The 6hδ level of AlH¹³⁺ at R = 6 bohr

An electron in ℝ³ has H = −½Δ − 13/r_A − 1/r_B in atomic units, with A and B fixed 6 apart. In ξ = (r_A+r_B)/6 and η = (r_B−r_A)/6, 6hδ has axial angular momentum m = 2, no node in ξ and 3 nodes in η. We enclose the 6hδ eigenvalue E.

Bounds are rounded outwards (lower ones down, upper ones up). Gaps and percentages come from the printed numbers, unless stated otherwise.

At R = 0 the level is the 6h state of charge 14, at −49/18. 3dδ, 4fδ, 5gδ and 6hδ never cross, so at large R they end at −169/18 (n = 3 on A), −169/32 (n = 4 on A), −169/50 (n = 5 on A) and −169/72 (n = 6 on A), 6hδ with parabolic numbers n₁ = 0, n₂ = 3. The multipole series −169/72 − 1/R − 27/(13R²) − 342/(169R³) estimates −2.581, without proof.

With E = −(1/18)p², 2r_Ar_B(H−E) splits into
X = −∂(ξ²−1)∂ + 4/(ξ²−1) + p²(ξ²−1) − 84ξ on ξ > 1 and Y = −∂(1−η²)∂ + 4/(1−η²) + p²(1−η²) − 72η on |η| < 1.
Let α be X's lowest eigenvalue, and β Y's fourth. Both grow with p, and they cancel at the p of 6hδ. So any p and λ with α ≥ λ ≥ −β prove E ≥ −(1/18)p², and the reverse inequalities prove the reverse.

For a lower bound take p = 7 and λ = −60, and put ν = 84/2p = 6 and x = 14(ξ−1). Expand in Laguerre functions, f = x e^(−x/2) Σ cₖLₖ⁽²⁾(x), whose squared norms go as the binomials C(k+2,2). X is the diagonal 28(k+3/2) − ν(ν−1) − 84, plus D†D with D = x d/dx + x/2 − 5, minus 28/(x+28). D†D is a sum of squares that link neighbouring k. The last term is −1 plus more squares, since f²x/(x+28) is the minimum of (f−d)² + xd²/28 over a second series d with coefficients dₖ. Dropping the squares that reach k ≥ 3 can only lower X + 60. It leaves a diagonal tail ≥ 71.0 and this form, exact in the proof and rounded here:
−13c₀² + 45c₁² + 258c₂² + (4c₀ + 3c₁)² + 3(3c₁ + 4c₂)² + (c₀ − d₀)² + 3(c₁ − d₁)² + 6(c₂ − d₂)² + 0.1071(d₀ − d₁)² + 0.4286(d₁ − d₂)².
Gaussian elimination, here and below on the exact form, gives the pivots 1.11 (d₀), 3.10 (c₀), 3.52 (d₁), 35.5 (c₁), 6.37 (d₂), 270 (c₂). Each negative one counts an eigenvalue under λ, and with no negative pivot, α ≥ −60.

On series Σ (2l+1)uₗPₗ⁽²⁾(η) of associated Legendre functions, Y − 60 has the form Σ C(l+2,4)[(2l+1)(l²+l−132)uₗ² + 72(l+3)(uₗ−uₗ₊₁)² + 49(l+3)(l+4)(uₗ−uₗ₊₂)²/(2l+3)]. Dropping the squares that reach l ≥ 13 leaves a tail ≥ 50 and this symmetric 11×11 band matrix:
l | diagonal | to l+1 | to l+2 | pivot
2 | −60 | −360 | −210 | −60.0
3 | −536.7 | −2160 | −1143 | 1623
4 | −1448 | −7560 | −3742 | −1212
5 | −908.2 | −20160 | −9498 | 53675
6 | 7942 | −45360 | −20580 | 19001
7 | 41888 | −90720 | −39949 | −63782
8 | 134908 | −166320 | −71488 | 414952
9 | 348169 | −285120 | −120120 | 358020
10 | 783169 | −463320 | −191931 | 521496
11 | 1304160 | −720720 | – | 654825
12 | 1.513×10⁶ | – | – | 127095
With 3 negative pivots, β ≥ 60 and E ≥ −(1/18)(7)² ≥ −2.73.

For an upper bound keep every square, but set the coefficients with k ≥ 3 or l ≥ 13 to zero, which can only raise α and β. At p = 6.77, λ = −61 and ν = 4200/677, X + 61 gives
−15.66c₀² + 34.25c₁² + 231.0c₂² + (4.204c₀ + 3c₁)² + 3(3.204c₁ + 4c₂)² + 6(2.204c₂)² + (c₀ − d₀)² + 3(c₁ − d₁)² + 6(c₂ − d₂)² + 0.1108(d₀ − d₁)² + 0.4431(d₁ − d₂)² + 1.108d₂²,
which is about −36 at (d₀, c₀, d₁, c₁, d₂, c₂) = (22, 26, −3, −5, 0, 1), so α < −61. Y − 61 gives Σ C(l+2,4)[(2l+1)(l²+l−133)uₗ² + 72(l+3)(uₗ−uₗ₊₁)² + 45.8329(l+3)(l+4)(uₗ−uₗ₊₂)²/(2l+3)]:
l | diagonal | to l+1 | to l+2 | pivot
2 | −78.57 | −360 | −196.4 | −78.6
3 | −645.6 | −2160 | −1069 | 1004
4 | −1839 | −7560 | −3500 | −2929
5 | −1981 | −20160 | −8885 | 23936
6 | 5460 | −45360 | −19250 | 5853
7 | 36802 | −90720 | −37367 | −374934
8 | 125388 | −166320 | −66868 | 230812
9 | 331553 | −285120 | −112356 | 248834
10 | 755748 | −463320 | −179525 | 309170
11 | 1.555×10⁶ | −720720 | – | 298824
12 | 2.965×10⁶ | – | – | −1.01×10⁶
With 4 negative pivots, β < 61 and E < −2.54.

Keeping N Laguerre and L Legendre terms, and tuning p, gives these bounds on E. The spreads are the distances between the two bounds on α, and on β, at the true p.
N | L | α spread | β spread | lower | upper | gap/(−E) | time
0 | 0 | – | – | −25.7 | none | – | 7 ms
2 | 5 | 1 | 82 | −8.31 | −1.74 | 256% | 9 ms
2 | 7 | 1 | 41 | −4.97 | −2.18 | 109% | 9 ms
2 | 9 | 1 | 10 | −2.86 | −2.45 | 16% | 9 ms
3 | 11 | 0.01 | 2 | −2.658 | −2.559 | 3.9% | 9 ms
3 | 13 | 0.01 | 0.07 | −2.5727 | −2.5693 | 0.13% | 9 ms
4 | 15 | 4×10⁻⁵ | 0.001 | −2.569797 | −2.569759 | 0.0015% | 10 ms
4 | 17 | 4×10⁻⁵ | 6×10⁻⁶ | −2.5697639 | −2.5697622 | 6.6×10⁻⁵% | 10 ms
5 | 19 | 2×10⁻⁹ | 2×10⁻⁸ | −2.56976251242 | −2.56976251152 | 3.5×10⁻⁸% | 10 ms
The first row, with no squares, solves 6p + 42/p − 1764/p² = 127. With long cuts but one whole group of squares omitted, the bound is −6.83 without 72(1−η) (166% too low), −6.73 without p²(1−η²) (162% too low), −3.04 without D†D (18% too low) and −2.5746 without the differences of the dₖ (0.19% too low). The estimate −2.581 was 0.44% too low.

Uncertified, the eigenfunctions of X and Y for 6hδ have ⟨ξ⟩ = 1.311, ⟨ξ²⟩ = 1.749, ⟨η⟩ = 0.295 and ⟨η²⟩ = 0.255. So ⟨1/r_A⟩ = (1/3)(1.311 + 0.295)/(1.749 − 0.255) = 0.358, ⟨1/r_B⟩ = (1/3)(1.311 − 0.295)/(1.749 − 0.255) = 0.227. Their unrounded values give ⟨−½Δ⟩ = 2.31 and, by the virial theorem, dE/dR = 0.043.

Stretching AlH¹³⁺ in 6hδ, cuts that reach a gap of 0.01% before rounding give:
R | p | N | L | E
3 | 3.5 | 4 | 11 | [−2.7337, −2.7335]
6 | 6.8 | 4 | 15 | [−2.5698, −2.5697]
10 | 11 | 3 | 19 | [−2.4691, −2.4689]
15 | 17 | 3 | 23 | [−2.4236, −2.4235]
25 | 27 | 3 | 29 | [−2.3908, −2.3906]
50 | 54 | 2 | 41 | [−2.3683, −2.3680]
At R = 3 the level is below both its limits, so neither −49/18 nor −169/72 bounds it from below.